Free energy of the lattice gas with at most two particles to a bond on the maple-leaf lattice

The infinite maple-leaf lattice has sites A to F in each cell (x,y). The bonds are A–B, A–C, A–D, A–E(0,−1), A–F(0,−1), B–C, B–D(−1,0), B–E(−1,0), B–F(0,−1), C–D, C–E(−1,0), C–F, D–E, D–F, E–F and their translates, where a bare letter means cell 0. Each site holds n = 0 to 2 particles, and cᵢⱼ is 1 if nᵢ + nⱼ > 2 and otherwise 0. The Boltzmann weight has a factor (1 − cᵢⱼ) for each bond and 2^nᵢ for each site. Z sums these weights on a box of N sites with free boundaries. Bound p = lim (ln Z)/N, which is −βf per site.

Bounds are rounded outwards (lower ones down, upper ones up). Gaps and percentages come from the printed numbers.

Give the states 0, 1, 2 independent probabilities (1/3, 2/3, 0) on every site, which breaks no exclusion. By Gibbs–Bogoliubov, p is at least any state's entropy plus its mean log weight, here 0.63651 + (2/3) ln 2, so p ≥ 1.0986.

Order the sites by y, then x, then letter, and write the weight as a product of one factor W per site, which depends on that site and on a few earlier ones, its shield. Summing over the last site turns its W into a number R(shield), and so on backwards, so each site multiplies Z by between min R and max R. Moving a positive factor from some sites in one W to their translates in another leaves p unchanged, and can make R more even. Each site is numbered 0, and its shield 1, 2, … is the first k of its list, but always includes those before the semicolon, with which it interacts.
A: F(0,−1), E(0,−1); E(−1,0), D(−1,0), F(1,−1), E(1,−1), F(2,−1)
B: A, E(−1,0), D(−1,0), F(0,−1); F(1,−1), E(1,−1), F(−1,0)
C: B, A, E(−1,0); F(1,−1), E(1,−1), F(−1,0), F(2,−1)
D: C, A; F(1,−1), E(1,−1), F(2,−1), F(−1,0), E(−1,0)
E: D; F(1,−1), C, E(1,−1), F(2,−1), F(−1,0), E(−1,0)
F: E, D, C; F(−1,0), E(−1,0), F(2,−1), F(−2,0)
States that break an exclusion within the shield cannot occur, and are left out.

With nothing moved, only the sites that interact with site 0 matter.
A: With the exclusion already obeyed on 1–2, W = (1 − c₀₁)(1 − c₀₂) · 2^n₀, so R(00) = 1 + 2 + 4 = 7, R(01) = R(10) = R(11) = 1 + 2 = 3, R(02) = R(20) = 1.
B: With the exclusion already obeyed on 2–3 and 1–4, W = (1 − c₀₁)(1 − c₀₂)(1 − c₀₃)(1 − c₀₄) · 2^n₀, so R(0000) = 1 + 2 + 4 = 7, R(0001) = R(0010) = R(0011) = R(0100) = R(0101) = R(0110) = R(0111) = R(1000) = R(1001) = R(1010) = R(1011) = R(1100) = R(1101) = R(1110) = R(1111) = 1 + 2 = 3, and otherwise R = 1.
C: With the exclusion already obeyed on 1–2 and 1–3, W = (1 − c₀₁)(1 − c₀₂)(1 − c₀₃) · 2^n₀, so R(000) = 1 + 2 + 4 = 7, R(002) = R(012) = R(020) = R(021) = R(022) = R(200) = 1, and otherwise R = 3.
D: With the exclusion already obeyed on 1–2, W = (1 − c₀₁)(1 − c₀₂) · 2^n₀, so R(00) = 1 + 2 + 4 = 7, R(01) = R(10) = R(11) = 1 + 2 = 3, R(02) = R(20) = 1.
E: W = (1 − c₀₁) · 2^n₀, so R(0) = 1 + 2 + 4 = 7, R(1) = 1 + 2 = 3, R(2) = 1.
F: With the exclusion already obeyed on 1–2 and 2–3, W = (1 − c₀₁)(1 − c₀₂)(1 − c₀₃) · 2^n₀, so R(000) = 1 + 2 + 4 = 7, R(002) = R(020) = R(102) = R(200) = R(201) = R(202) = 1, and otherwise R = 3.
Hence 1 × 1 × 1 × 1 × 1 × 1 ≤ e^(6p) ≤ 7 × 7 × 7 × 7 × 7 × 7, and 0.000 ≤ p ≤ 1.946.

At k = 1, move factors from 4 of B to 0 of F; 2 of A to 0 of E; 1 of A to 0 of F; 2 of D to 0 of A; 1 of D to 0 of C and 1 of E to 0 of D.
A: With the exclusion already obeyed on 1–2, W = (1 − c₀₁)(1 − c₀₂) · 2^n₀ · (3/2)^(n₁² + n₂²) · (3/4)^(n₀²), so R(00) = 1 + 3/2 + 81/64 = 241/64, R(01) = R(10) = 3/2 + 9/4 = 15/4, R(02) = R(20) = 81/16, R(11) = 9/4 + 27/8 = 45/8.
B: With the exclusion already obeyed on 2–3 and 1–4, W = (1 − c₀₁)(1 − c₀₂)(1 − c₀₃)(1 − c₀₄) · 2^(n₀ + n₄). The 36 sums run from R(0020) = 1 to R(0000) = 1 + 2 + 4 = 7.
C: With the exclusion already obeyed on 1–2 and 1–3, W = (1 − c₀₁)(1 − c₀₂)(1 − c₀₃) · 2^n₀ · (2/3)^(n₀²), so R(000) = 1 + 4/3 + 64/81 = 253/81, R(002) = R(012) = R(020) = R(021) = R(022) = R(200) = 1, and otherwise R = 7/3.
D: With the exclusion already obeyed on 1–2, W = (1 − c₀₁)(1 − c₀₂) · 2^n₀ · (4/3)^(−n₀² + n₂²) · (3/2)^(n₁²), so R(00) = 1 + 3/2 + 81/64 = 241/64, R(01) = 4/3 + 2 = 10/3, R(02) = 256/81, R(10) = 3/2 + 9/4 = 15/4, R(11) = 2 + 3 = 5, R(20) = 81/16.
E: W = (1 − c₀₁) · 2^n₀ · (2/3)^(n₀²) · (4/3)^(n₁²), so R(0) = 1 + 4/3 + 64/81 = 253/81, R(1) = 4/3 + 16/9 = 28/9, R(2) = 256/81.
F: With the exclusion already obeyed on 1–2 and 2–3, W = (1 − c₀₁)(1 − c₀₂)(1 − c₀₃) · (2/3)^(n₀²), so R(000) = 1 + 2/3 + 16/81 = 151/81, R(002) = R(020) = R(102) = R(200) = R(201) = R(202) = 1, and otherwise R = 5/3.
Hence 15/4 × 1 × 1 × 256/81 × 28/9 × 1 ≤ e^(6p) ≤ 45/8 × 7 × 253/81 × 81/16 × 256/81 × 151/81, and 0.601 ≤ p ≤ 1.368.

Next, arbitrary moved factors are optimized for each side separately, the lower one by a local search. The upper bound is then the Markov entropy decomposition, which replaces the entropy per site by that of a site given its shield. Gaps are relative to Δ ≈ 1.10, the midpoint of the best bounds.
k | shield states | p ≥ | p ≤ | gap/Δ | time
1 | 79 | 1.101 | 1.127 | 2.4% | 0.3 s
2 | 85 | 1.101 | 1.127 | 2.4% | 0.4 s
3 | 118 | 1.1015 | 1.1085 | 0.64% | 0.5 s
4 | 228 | 1.10453 | 1.10491 | 0.035% | 0.6 s
5 | 586 | 1.104581 | 1.104680 | 0.0090% | 1 s
6 | 1,476 | 1.104593 | 1.104622 | 0.0026% | 6 s
7 | 3,348 | 1.104596 | 1.104612 | 0.0015% | 32 s

The Bethe approximation, 1.104704, lies 0.0084% of Δ above the best upper bound. At k = 5, the upper bound is 1.946 with nothing moved, 1.1599 with one-site factors, 1.1147 with pairs, 1.10643 with triples, 1.104681 with four-site factors and 1.104680 with all.

The local distribution that attains the k = 7 upper bound has, uncertified, ⟨nᵢ⟩ = 0.654, against 0.667 in the product state. With the weight 2^(nᵢ) changed to w^(nᵢ), the bounds on p are these.
w | product state ≥ | k = 5 ≥ | k = 5 ≤
5/4 | 0.810 | 0.82398 | 0.82417
3/2 | 0.916 | 0.92634 | 0.92650
5/3 | 0.980 | 0.98926 | 0.98940
2 | 1.098 | 1.104581 | 1.104680
5/2 | 1.252 | 1.256426 | 1.256484
3 | 1.386 | 1.388637 | 1.388671
5 | 1.791 | 1.792269 | 1.792320